Classical Heisenberg spins on the fcc lattice, with J₁, J₂, J₃ and J₆

The infinite fcc lattice consists of the integer points (x, y, z) with x + y + z even, with metric R² = x² + y² + z². Each site has a classical unit vector S in three dimensions, and H = Σ J Sᵢ·Sⱼ, counting each pair once, with couplings labelled by symmetry class.

class | R² | example | pairs per site
1 | 2 | (0,0,0) to (1,1,0) | 6
2 | 4 | (0,0,0) to (2,0,0) | 3
3 | 6 | (0,0,0) to (2,1,1) | 12
6 | 12 | (0,0,0) to (2,2,2) | 4

Bound the ground-state energy per site, E₀, for (J₁, J₂, J₃, J₆) = (8, 2, −1, −1), (6, 3, 5, 6), (3, 2, 2, 1) and (3, 2, 1, 1).

Decimal bounds are rounded outwards (lower ones down, upper ones up). Gaps come from the printed bounds.

The Luttinger–Tisza method relaxes |S| = 1 on every site to ⟨|S|²⟩ = 1 on average. The energy is then a quadratic form in Fourier modes, so E₀ ≥ min λ(k), where λ is Λ = ½ Σ J e^(ik·r), summed over the separations r. Here k·r = ux + vy + wz.
Λ = 2J₁(cos u cos v + cos u cos w + cos v cos w) + J₂(cos 2u + cos 2v + cos 2w) + 4J₃(cos 2u cos v cos w + cos u cos 2v cos w + cos u cos v cos 2w) + 4J₆ cos 2u cos 2v cos 2w

Symmetric points of the zone give:
k₁ = (0°, 0°, 0°): 6J₁ + 3J₂ + 12J₃ + 4J₆
k₂ = (180°, 0°, 0°): 3J₂ + 4J₆ − 2J₁ − 4J₃
k₃ = (180°, 90°, 0°): J₂ + 4J₃ − 2J₁ − 4J₆
k₄ = (90°, 90°, 90°): −3J₂ − 4J₆

For (8, 2, −1, −1), in terms of each class's mean C = ⟨Sᵢ·Sⱼ⟩, the energy per site is E = 48C₁ + 6C₂ − 12C₃ − 4C₆ ≥ −70. A squared sum of the spins a, b, c, … of a cluster is never negative, and averaging it over the cluster's symmetry images constrains these means. Brackets give the classes of its pairs. Elaborate squares can do better than simple ones, but are listed only where they match the best bound from λ.
On the 5-site cluster a (0,0,0), b (1,1,0), c (1,0,1), d (0,1,1), e (2,2,2) [ab, ac, ad, bc, bd, cd in class 1; be, ce, de in 3; ae in 6], L₁ = ⟨|a + b + c + d − e|²⟩ = 5 + 12C₁ − 6C₃ − 2C₆ ≥ 0.
On the regular octahedron a (1,0,−1), b (1,−1,0), c (0,0,0), d (2,0,0), e (1,1,0), f (1,0,1) [ab, ac, ad, ae, bc, bd, bf, ce, cf, de, df, ef in 1; af, be, cd in 2], ⟨|a + b + c + d + e + f|²⟩ = 6 + 24C₁ + 6C₂, so L₂ = 1 + 4C₁ + C₂ ≥ 0. So E + 16 = 2L₁ + 6L₂ ≥ 0.
In floating point, λ = 38, −10, −14, −2 at the symmetric points. A numerical search suggests the line k = (q, q, 0). Along it, with t = cos q, λ = −16t⁴ − 16t³ + 36t² + 40t − 6, which is least at t = −1/2. The least found is −16, at k = (120°, 120°, 0°).
Coplanar spins at azimuth k·r on the site at r, with k = (120°, 120°, 0°), all at polar angle 90° (as whenever none is given), have C = (−1/4, 0, 1/4, 1/4) and E = −16. So E₀ = −16. Relative to the size of the upper bound, the gaps were 338% (bonds) and 0 (squares). The lower bound used only ⟨|S|²⟩ = 1, so it holds for every mode. The uniform mode has eigenvalue 38, so at magnetization M, E ≥ −16 + 54M², and a field h ≥ 108, which adds −hM, saturates the spins.

For (6, 3, 5, 6), E = 36C₁ + 9C₂ + 60C₃ + 24C₆ ≥ −129.
On the tetrahedron a (0,0,0), b (1,1,0), c (1,0,1), d (2,2,2) [ab, ac, bc in 1; bd, cd in 3; ad in 6], L₃ = ⟨|a + b + c + 2d|²⟩ = 7 + 6C₁ + 8C₃ + 4C₆ ≥ 0.
On the parallelogram a (0,−1,−1), b (0,0,0), c (2,0,0), d (2,1,1) [ab, cd in 1; bc in 2; ac, bd in 3; ad in 6], ⟨|a + b + c + d|²⟩ = 4 + 4C₁ + 2C₂ + 4C₃ + 2C₆, so L₄ = 2 + 2C₁ + C₂ + 2C₃ + C₆ ≥ 0.
On a (2,1,−1), b (0,0,0), c (0,2,0), d (1,0,1), e (2,1,1) [bd, de in 1; ae, bc in 2; ab, ac, ad, be, cd, ce in 3], L₅ = ⟨|a + b + c + d + e|²⟩ = 5 + 4C₁ + 4C₂ + 12C₃ ≥ 0. So E + 669/14 = (30/7)L₃ + (9/7)L₄ + (27/14)L₅ + (39/7)(1 + C₆) ≥ 0.
Here λ = 129, 1, −13, −33 at the symmetric points. A numerical search suggests the line k = (q, 0, 0). Along it, with t = cos q, λ = 94t² + 64t − 29, which is least at t = −16/47, where it is −1875/47. The least found is −39.8936, at k = (109.9°, 0°, 0°). A grid of N steps along each reciprocal period misses at most B(2π/N)²/8, where B sums bounds on Λ's second derivatives in those phases. With B = 567, the grids N = 8, 64, 8192 (refined only where needed, in interval arithmetic) have the least λ = −33, −39.7258, −39.8936, and so prove E₀ ≥ −76.8, −40.41, −39.8937, in 0.2 s.
Coplanar spins with k = (109.9°, 0°, 0°) have C = (0.106414, 0.410572, −0.483014, −0.768284) and E ≤ −39.8936. So −39.8937 ≤ E₀ ≤ −39.8936. The gaps were 223% (bonds), 20% (squares) and 0.00025% (Luttinger–Tisza, all from the grid and rounding).

For (3, 2, 2, 1), E = 18C₁ + 6C₂ + 24C₃ + 4C₆ ≥ −52.
On a (0,−1,−1), b (0,0,0), c (2,0,0), d (1,1,0), e (2,1,1) [ab, bd, cd, ce, de in 1; bc in 2; ac, ad, be in 3; ae in 6], L₆ = ⟨|a + b + c + d + e|²⟩ = 5 + 10C₁ + 2C₂ + 6C₃ + 2C₆ ≥ 0.
On a (0,0,0), b (2,0,0), c (1,1,0), d (0,−1,1), e (2,−1,1), f (1,1,2) [ac, ad, bc, be in 1; ab, cf, de in 2; ae, af, bd, bf, cd, ce, df, ef in 3], ⟨|a + b + c + d + e + f|²⟩ = 6 + 8C₁ + 6C₂ + 16C₃, so L₇ = 3 + 4C₁ + 3C₂ + 8C₃ ≥ 0.
On the sites of L₁, ⟨|a + b + c + d + 2e|²⟩ = 8 + 12C₁ + 12C₃ + 4C₆, so L₈ = 2 + 3C₁ + 3C₃ + C₆ ≥ 0. So E + 129/10 = (3/10)L₆ + (9/5)L₇ + (13/5)L₈ + (4/5)(1 + C₆) ≥ 0.
Here λ = 52, −4, 0, −10 at the symmetric points. A numerical search suggests the line k = (q, 0, 0). Along it, with t = cos q, λ = 28t² + 28t − 4, which is least at t = −1/2, where it is −11. The least found is −11, at k = (120°, 0°, 0°). With B = 189, the grids N = 8, 64, 8192 have the least λ = −10, −10.9771, −11.0000, and so prove E₀ ≥ −24.6, −11.21, −11.0001, in 0.3 s.
Coplanar spins with k = (120°, 0°, 0°) have C = (0, 1/2, −1/2, −1/2) and E = −11. So −11.0001 ≤ E₀ ≤ −11. The gaps were 373% (bonds), 17% (squares) and 0.00091% (Luttinger–Tisza, all from the grid and rounding).

For (3, 2, 1, 1), E = 18C₁ + 6C₂ + 12C₃ + 4C₆ ≥ −40.
On the tetrahedron a (2,1,−1), b (0,0,0), c (0,2,0), d (2,1,1) [ad, bc in 2; ab, ac, bd, cd in 3], ⟨|a + b + c + d|²⟩ = 4 + 4C₂ + 8C₃, so L₉ = 1 + C₂ + 2C₃ ≥ 0.
On a (0,−1,−1), b (1,0,−1), c (1,−1,0), d (0,0,0), e (2,0,0), f (1,1,0), g (1,0,1), k (2,1,1) [ab, ac, ad, bc, bd, be, bf, cd, ce, cg, df, dg, ef, eg, ek, fg, fk, gk in 1; bg, cf, de in 2; ae, af, ag, bk, ck, dk in 3; ak in 6], ⟨|a + b + c + d + e + f + g + k|²⟩ = 8 + 36C₁ + 6C₂ + 12C₃ + 2C₆, so L₁₀ = 4 + 18C₁ + 3C₂ + 6C₃ + C₆ ≥ 0. So E + 10 = 3L₉ + L₁₀ + 3(1 + C₆) ≥ 0.
Here λ = 40, 0, −4, −10 at the symmetric points. The least found is −10, at k₄.
Collinear spins with k = (90°, 90°, 90°) have C = (0, −1, 0, −1) and E = −10. So E₀ = −10. The gaps were 300% (bonds) and 0 (squares).